Bound states of a waveguide junction with four leads

· A · ↑ ·
B C D E →
↓ · · ↓ ·

A to E are unit squares. Each arrow continues its row or column to infinity. With hard walls, bound the eigenvalues λₙ of −∇² below the continuum.

Bounds are rounded outwards (lower ones down, upper ones up). Gaps and binding energies come from the printed numbers.

The leads are 1 wide, so the continuum's edge is π² = 9.869604. Cutting off the leads and separating these pieces, with Neumann conditions on all sides that aren't entirely wall, can only lower any level that lies below the edge:

piece | size | hard on | levels/π²
AC | 1×2 | bottom, top | 0 + (1/2)² = 1/4; too high: 0 + 1 = 1
B | 1×1 | left, top | (1/2)² + (1/2)² = 1/2; too high: (1/2)² + (3/2)² = 5/2
D | 1×1 | bottom, top | too high: 0 + 1 = 1
E | 1×1 | no side | 0 + 0 = 0; too high: 0 + 1 = 1

With three values below 1, at most three levels lie there. Hard walls around BCDE give 17/16, too high to show binding.

Cut each lead off. A hard wall at the cut raises the levels. A Robin wall with the coefficient κ = √(t − ε), where t is that lead's threshold, can only lower any level that lies below the energy ε. With ε at the edge, finite elements (Lehmann–Goerisch from below, Ritz from above) bracket the count:

lead kept, in widths | Robin levels ≥ | hard levels ≤ | count | time
0 | 1.632, 7.188, 10.07 | 8.100, 11.75 | 1 to 2 | 0.3 s
1/2 | 6.032, 7.651, 10.13 | 7.119, 7.896, 11.54 | 2 | 0.4 s
3/2 | 6.481, 7.744, 10.02 | 6.510, 7.758, 10.55 | 2 | 0.2 s

Putting ε at each level gives the lower bounds below, and trial tails that decay at the rate κ give the upper ones. Binding is the edge minus the upper bound.

n | κ | lower | upper | binding/edge | gap/binding
1 | 1.836 | 6.49520 | 6.49552 | 34.2% | 0.0095%
2 | 1.455 | 7.75137 | 7.75153 | 21.5% | 0.0076%

So exactly two levels lie below the edge. The maps give the trial probabilities in percent (uncertified), with the sign of ψ, or ± where both signs matter.

n = 1, with 25% in the leads:
 · <1  ·  ·
<1  1  9 65

n = 2, with 5% in the leads:
  · +10   ·   ·
+22 +55  +6  −2